Weighted Anderson clusters for a spin-(½, ½, 3/2) Heisenberg strip with three sites, one triangle and one hexagon per cell

Each cell n ∈ ℤ has spins aₙ, bₙ and cₙ of lengths ½, ½ and 3/2 (ħ = 1), and

H = Σₙ [aₙ·bₙ + aₙ·cₙ + aₙ·bₙ₊₁ + bₙ·cₙ + cₙ·aₙ₊₂].

Bound the ground-state energy per cell, e, by sharing each coupling among its copies in a finite cluster, equally and then optimally.

Gaps come from the printed, rounded bounds.

If the translates of K add up to H, then e is at least K's lowest level. All bounds are verified and rounded outwards. On the consecutive sites c₁, a₂, b₂, c₂, a₃, b₃ (written c₁…b₃), equal shares give

K = (1/2) (a₂·b₂ + a₃·b₃) + a₂·c₂ + a₂·b₃ + b₂·c₂ + c₁·a₃.

The lowest sectors of K begin at −3.755 for total spin 0 (6 multiplets), −3.837 for 1 (14), −3.9384 for 2 (15) and −2.276 for 3 (11). So e ≥ −3.939.

The lowest multiplet has ⟨a₂·b₂⟩ = 0.23 and ⟨a₃·b₃⟩ = −0.21. To first order, moving part of a positive coupling to a copy with a higher mean raises the level. Optimizing and rounding gives

K = a₂·b₂ + a₂·c₂ + a₂·b₃ + b₂·c₂ + c₁·a₃.

The lowest sectors of K begin at −3.75 for total spin 0, −3.75 for 1, −3.75 for 2 and −2.25 for 3. So e ≥ −3.75.

Matrix-product states of bond dimension χ give e ≤ −2.688 (χ = 2), −2.930 (χ = 4), −3.040 (χ = 8), −3.053 (χ = 16), −3.059 (χ = 32) and −3.060 (χ = 48). For 8 of the 13 clusters tried, picked by their results, the table has the lower bound with equal shares, that level's total spin, and the bound with optimized shares. A gap is the distance to −3.060 as a fraction of |e| ≈ 3.060.

cluster | spins | states | equal shares | total spin | gap | optimized | gap | time
c₁…b₃ | 6 | 256 | −3.939 | 2 | 29% | −3.75 | 23% | 0.03 s
a₁…a₃ | 7 | 512 | −3.696 | ½ | 21% | −3.604 | 18% | 0.06 s
b₁…b₃ | 7 | 512 | −3.925 | 3/2 | 28% | −3.734 | 22% | 0.05 s
c₁…c₃ | 7 | 1024 | −3.429 | 3/2 | 12% | −3.275 | 7.0% | 0.1 s
c₁…a₄ | 8 | 2048 | −3.446 | 2 | 13% | −3.270 | 6.9% | 0.2 s
c₁…b₄ | 9 | 4096 | −3.504 | 5/2 | 15% | −3.201 | 4.6% | 0.5 s
c₁…c₄ | 10 | 16384 | −3.261 | 1 | 6.6% | −3.174 | 3.7% | 2 s
a₁…b₄ | 11 | 16384 | −3.444 | 3/2 | 13% | −3.172 | 3.7% | 3 s

So −3.172 ≤ e ≤ −3.060. The lower bound comes from the row a₁…b₄, by a separate certificate that is not printed. On c₁…a₄ optimizing gains 0.176. With the rest kept equal, reweighting aₙ·bₙ alone recovers 4% of the unrounded gain; aₙ·cₙ alone, 1%; bₙ·cₙ alone, 30%; cₙ·aₙ₊₂ alone, 25% (separate gains need not add up).

On a₁…b₄, the rounded shares below, listed from left to right, prove e ≥ −3.179. This cluster's −3.172 in the table above uses the shares before rounding. At the optimum, some state of the lowest level gives all copies of a term one mean. The means are uncertified.

term | copies' means at equal shares | new shares | common mean at the optimum | trial state
aₙ·bₙ | 0.24, 0.24, 0.15, −0.08 | 0.32, 0.02, 0.65, 0.01 | 0.180 | 0.188
aₙ·cₙ | −1.17, −1.19, −0.74 | 0.1, 0.02, 0.88 | −0.861 | −0.859
aₙ·bₙ₊₁ | −0.18, −0.18, −0.25 | 0.03, 0.32, 0.65 | −0.276 | −0.227
bₙ·cₙ | −1.22, −1.19, −1.20 | 0.3, 0.05, 0.65 | −1.196 | −1.187
cₙ·aₙ₊₂ | −1.04, −1.23 | 1, 0 | −1.018 | −0.976

Periodic rings have the uncertified energies per cell −2.7125 for 3 cells (above [−3.172, −3.060]) and −3.1270 for 4 (inside).

With coupling J on cₙ·aₙ₊₂, the cluster c₁…b₃ has these rounded best shares. The upper bounds use χ ≤ 16.

J | equal-share bound | shares of aₙ·bₙ | e ≥ | e ≤
0.25 | −3.059 | 1, 0 | −2.8125 | −2.468
0.5 | −3.336 | 1, 0 | −3.125 | −2.622
1.5 | −4.556 | 1, 0 | −4.375 | −3.572
2 | −5.177 | 1, 0 | −5 | −4.133